How small can Ta¹²⁺ be?

The tantalum ion Ta¹²⁺ has 61 electrons and a fixed nucleus, with H = Σᵢ(−½∇ᵢ² − 73/rᵢ) + W (continuum, nonrelativistic, atomic units), where W sums 1/rᵢⱼ over 1830 pairs. What do bounds on energies prove about ⟨Σrᵢ⟩, ⟨Σrᵢ²⟩ and ⟨Σ1/rᵢ²⟩ in an exact ground state, of energy E?

Bounds are rounded outwards (lower ones down, upper ones up), as are the two percentages that pin ⟨Σ1/rᵢ²⟩. The gap and percentages come from the printed numbers.

The Hartree–Fock determinant [Kr] 4d¹⁰ 4f¹³ 5s² ²F° gives E ≤ −14755. So for an observable A and any number t, a lower bound L on H + tA gives, in the ground state, t⟨A⟩ ≥ L − E ≥ L + 14755. Smearing the 61 electrons to Gaussians of width s lowers their repulsion, and their difference from a screening charge (charges q shaped like exp(−r²/a²)) has a positive Coulomb energy. Dropping that square gives Onsager's inequality W ≥ Σᵢu(rᵢ) − D, with u(r) = maxₛ[Σq erf(r/√(a² + s²))/r − 1/(√(2π)s)] and D = ΣΣqq′/√(π(a² + a′²)). That leaves independent electrons, whose lowest levels we add up. At t = 0, (q, a) = (1.9, 0.021), (6.4, 0.061), (17.2, 0.16), (35.1, 0.46) gives D ≤ 5417.59 (the unrounded sum of self-energies near 68.6, 268, 738, 1068 and cross terms near 213, 229, 163, 725, 546, 1399). At a few radii, with one term for each Gaussian and the smeared electron's self-energy last, adding the terms as rounded:

r | best s | u(r) | screened charge 73 − ru
0.01 | 0.014 | 81 + 114 + 121 + 86 − 28 = 374 | 69.3
0.03 | 0.019 | 55 + 105 + 119 + 86 − 21 = 344 | 62.7
0.1 | 0.040 | 19.0 + 60.6 + 104.7 + 84.5 − 10.0 = 258.8 | 47.1
0.3 | 0.094 | 6.3 + 21.3 + 56.1 + 74.2 − 4.2 = 153.7 | 26.9
1 | 0.34 | 1.90 + 6.40 + 17.20 + 34.63 − 1.17 = 58.96 | 14.0
3 | 1.3 | 0.63 + 2.13 + 5.73 + 11.68 − 0.31 = 19.86 | 13.4

Lower bounds on the filled levels of −½∇² − 73/r + u are 1s² −2306.55, 2s² −388.00, 2p⁶ −373.36, 3s² −95.38, 3p⁶ −88.36, 3d¹⁰ −74.95, 4s² −25.99, 4p⁶ −23.00, 4d¹⁰ −17.46, 4f¹⁴ −10.10, 5s −10.06, so E ≥ −9615.72 − 5417.59 ≥ −15034. That gap, 279 or 1.9% of the upper bound's size, gets divided by t, so t can't be small, while a large t distorts the atom.

The virial theorem puts the kinetic energy at T ≤ 15034. Hardy's inequality gives ⟨Σ1/rᵢ²⟩ ≤ 8T ≤ 120272. Filling oscillator shells, 2 × 1.5 + 6 × 2.5 + 12 × 3.5 + 20 × 4.5 + 21 × 5.5 = 265.5, gives ⟨Σrᵢ²⟩ ≥ 265.5²/2T ≥ 2.3. Filling hydrogenic ones gives ⟨Σ1/rᵢ⟩ ≤ 2√((2/2 + 8/8 + 18/18 + 32/32 + 1/50)T) ≤ 492, so ⟨Σrᵢ⟩ ≥ 61²/492 ≥ 7.5. Adding tA to the one-electron potential, and refitting the screening, gives, around the best t:

A | t | L | ⟨A⟩
Σ1/rᵢ² | −0.02 | −15646 | ≤ 44550
Σ1/rᵢ² | −0.05 | −16843 | ≤ 41760
Σ1/rᵢ² | −0.1 | −20782 | ≤ 60270
Σ1/rᵢ² | 0.03 | −14288 | ≥ 15566
Σ1/rᵢ² | 0.07 | −13505 | ≥ 17857
Σ1/rᵢ² | 0.15 | −12354 | ≥ 16006
Σrᵢ | 70 | −13693 | ≥ 15.1
Σrᵢ | 150 | −12359 | ≥ 15.9
Σrᵢ | 300 | −10125 | ≥ 15.4
Σrᵢ² | 100 | −14224 | ≥ 5.3
Σrᵢ² | 200 | −13629 | ≥ 5.6
Σrᵢ² | 500 | −12221 | ≥ 5.0

With the term 200r², (q, a) = (1.7, 0.02), (4.7, 0.053), (11.5, 0.12), (43.2, 0.3) gives D ≤ 6713.34 and, per electron, the lower bounds 1s² −2269.22, 2s² −352.01, 2p⁶ −337.16, 3s² −58.70, 3p⁶ −51.85, 3d¹⁰ −38.89, 4s² 26.63, 4p⁶ 29.34, 4d¹⁰ 33.80, 4f¹⁴ 37.64, 5g 73.22, so H + tA ≥ −6915.34 − 6713.34 ≥ −13629. Hence ⟨Σrᵢ²⟩ ≥ (−13629 + 14755)/200 ≥ 5.6. Compared with t = 0, this filling has 1 more in 5g, with 1 fewer in 5s.

With the term 150r, (q, a) = (1.7, 0.02), (5.2, 0.055), (13.5, 0.13), (40.5, 0.31) gives D ≤ 6692.59 and, per electron, the lower bounds 1s² −2265.41, 2s² −340.04, 2p⁶ −326.65, 3s² −37.43, 3p⁶ −31.23, 3d¹⁰ −19.69, 4s² 50.48, 4p⁶ 53.12, 4d¹⁰ 57.61, 4f¹⁴ 62.30, 5s 96.09, so H + tA ≥ −5665.87 − 6692.59 ≥ −12359. Hence ⟨Σrᵢ⟩ ≥ (−12359 + 14755)/150 ≥ 15.9.

The term −0.05/r² lowers the effective l of s states to √(¼ − 0.1) − ½ = −0.11. Then (q, a) = (1.7, 0.017), (6.6, 0.057), (17.5, 0.16), (34.4, 0.46) gives D ≤ 5442.18 and, per electron, the lower bounds 1s² −3010.86, 2s² −458.83, 2p⁶ −391.39, 3s² −111.31, 3p⁶ −92.83, 3d¹⁰ −77.50, 4s² −30.44, 4p⁶ −24.57, 4d¹⁰ −18.52, 5s² −11.36, 4f¹³ −10.93, so H + tA ≥ −11400.63 − 5442.18 ≥ −16843. Hence ⟨Σ1/rᵢ²⟩ ≤ (−16843 + 14755)/(−0.05) ≤ 41760.

For comparison, per electron in the determinant's (not canonical) orbitals:

subshell | ⟨1/r²⟩ | ⟨r⟩ | ⟨r²⟩
1s | 10526 | 0.0207 | 0.000575
2s | 1169 | 0.0876 | 0.00900
2p | 390 | 0.0742 | 0.00666
3s | 261 | 0.223 | 0.0565
3p | 87.1 | 0.213 | 0.0523
3d | 50.4 | 0.187 | 0.0408
4s | 63.8 | 0.496 | 0.277
4p | 20.9 | 0.504 | 0.288
4d | 11.1 | 0.520 | 0.311
4f | 5.83 | 0.565 | 0.382
5s | 14.1 | 1.08 | 1.29
sum over all 61 | 27747 | 23.0 | 13.8

So ⟨Σ1/rᵢ²⟩, of which 1s supplies 76%, is pinned between 64% and 151% of the determinant's value. The bound on ⟨Σrᵢ⟩ reaches 69% (from T alone, 33%), and that on ⟨Σrᵢ²⟩, of which 4f supplies 36%, reaches 41% (from T alone, 17%). Neither gets an upper bound, since for t < 0 the energy is unbounded below.